First stop band for sound in a laminate of four layers

Longitudinal waves cross an infinite laminate of period 1, obeying −(p u′)′ = λ w u with λ = (2πν)². Its layers have thicknesses d = 0.1, 0.4, 0.3 and 0.2, moduli p = 20, 1, 4 and 10, and densities w = 3, 2, 1.5 and 3. Bound the frequencies ν₁ and ν₂ at the edges of the first gap.

Bounds are rounded outwards (lower ones down, upper ones up). Percentages come from the printed numbers, and those after “at least” are rounded down.

The edges are the two lowest antiperiodic eigenvalues λⱼ = 1/xⱼ, and by Hadamard's theorem the period's transfer matrix has (2 + tr T)/4 = Π(1 − λxⱼ). A layer with r = d/p, m = wd and φ² = λrm multiplies (u, pu′) by [[cos φ, r sin φ/φ], [−λm sin φ/φ, cos φ]]. The running product T is a power series with exact rational coefficients, shown here cut short and rounded:

through layer | r | m | T₁₁ | T₁₂ | T₂₁ | T₂₂
1 | 0.005 | 0.3 | 1 − 0.00075λ + 9.3750×10⁻⁸λ² | 0.005 − 1.2500×10⁻⁶λ | −0.3λ + 0.000075λ² | 1 − 0.00075λ + 9.3750×10⁻⁸λ²
2 | 0.4 | 0.8 | 1 − 0.28075λ + 0.010817λ² | 0.405 − 0.022435λ | −1.1λ + 0.091342λ² | 1 − 0.16475λ + 0.0046011λ²
3 | 0.075 | 0.45 | 1 − 0.380125λ + 0.022917λ² | 0.48 − 0.042047λ | −1.55λ + 0.23877λ² | 1 − 0.363875λ + 0.018549λ²
4 | 0.02 | 0.6 | 1 − 0.417125λ + 0.030041λ² | 0.5 − 0.052245λ | −2.15λ + 0.47735λ² | 1 − 0.657875λ + 0.046543λ²

The full, unrounded product has
(2 + tr T)/4 ≈ 1 − 0.26875 λ + 0.0191459 λ² − 0.000529428 λ³ + 7.75506×10⁻⁶ λ⁴ − 7.02807×10⁻⁸ λ⁵ + …

The xⱼ are the Green's operator's eigenvalues, all positive, and Newton's identities give its traces sₙ = Σ xⱼⁿ:
s₁ = Σr Σm/4 = 0.5×2.15/4 = 0.26875
s₂ ≈ 0.26875 s₁ − 0.0191459 × 2 ≈ 0.0339348
s₃ ≈ 0.26875 s₂ − 0.0191459 s₁ + 0.000529428 × 3 ≈ 0.00556280
s₄ ≈ 0.26875 s₃ − 0.0191459 s₂ + 0.000529428 s₁ − 7.75506×10⁻⁶ × 4 ≈ 0.000956554
s₅ ≈ 0.26875 s₄ − 0.0191459 s₃ + 0.000529428 s₂ − 7.75506×10⁻⁶ s₁ + 7.02807×10⁻⁸ × 5 ≈ 0.000166802

Since x₁ ≤ s₁, ν₁ ≥ 0.307 (Lyapunov, Krein). The ratio sₙ/sₙ₋₁ bounds x₁ from below, being a weighted mean of the xⱼ. Likewise the roots of (s₃ − xs₂)(s₅ − xs₄) = (s₄ − xs₃)² are Ritz values, and bound x₁ and x₂ from below. From these s₂ to s₅, x² − 0.22384x + 0.0085046 ≈ 0, so x₁ ≥ 0.17533 and x₂ ≥ 0.0485. Each leaves less of s₅ for the other: x₁⁵ + x₂⁵ ≤ s₅, with x₂ ≤ x₁, gives x₁ ≤ 0.17551 and x₂ ≤ 0.0646. The exact traces confirm all four. Without rounding, in terms of ν = 1/(2π√x), and ending at other traces, against a true gap of about 0.30435 (uncertified, from the roots of 2 + tr T):

last trace | ν₁ | ν₂ | share of the gap proved
1 | ≥ 0.307 | ≥ 0.434 | none
2 | [0.370, 0.448] | ≥ 0.440 | none
3 | [0.378, 0.394] | ≥ 0.491 | 31.9%
4 | [0.3795, 0.3822] | [0.546, 0.998] | 53.8%
5 | [0.37990, 0.38010] | [0.626, 0.723] | 80.8%
6 | [0.379942, 0.379954] | [0.669, 0.691] | 95.0%
7 | [0.3799452, 0.3799459] | [0.6811, 0.6855] | 98.9%
8 | [0.3799453, 0.3799455] | [0.68366, 0.68453] | 99.8%
9 | [0.3799453, 0.3799454] | [0.68417, 0.68435] | 99.96%

Nine traces take 15 ms and forbid 0.3799454 < ν < 0.68417, a band 57% as wide as its central frequency. By their upper bounds, the two edges supply at least 65% and 20% of s₁, and 97% and 2.8% of s₃. The travel time is Σ√(rm) ≈ 0.03873 + 0.5657 + 0.1837 + 0.1095, so Bragg's condition gives ν ≈ 0.557, inside the gap.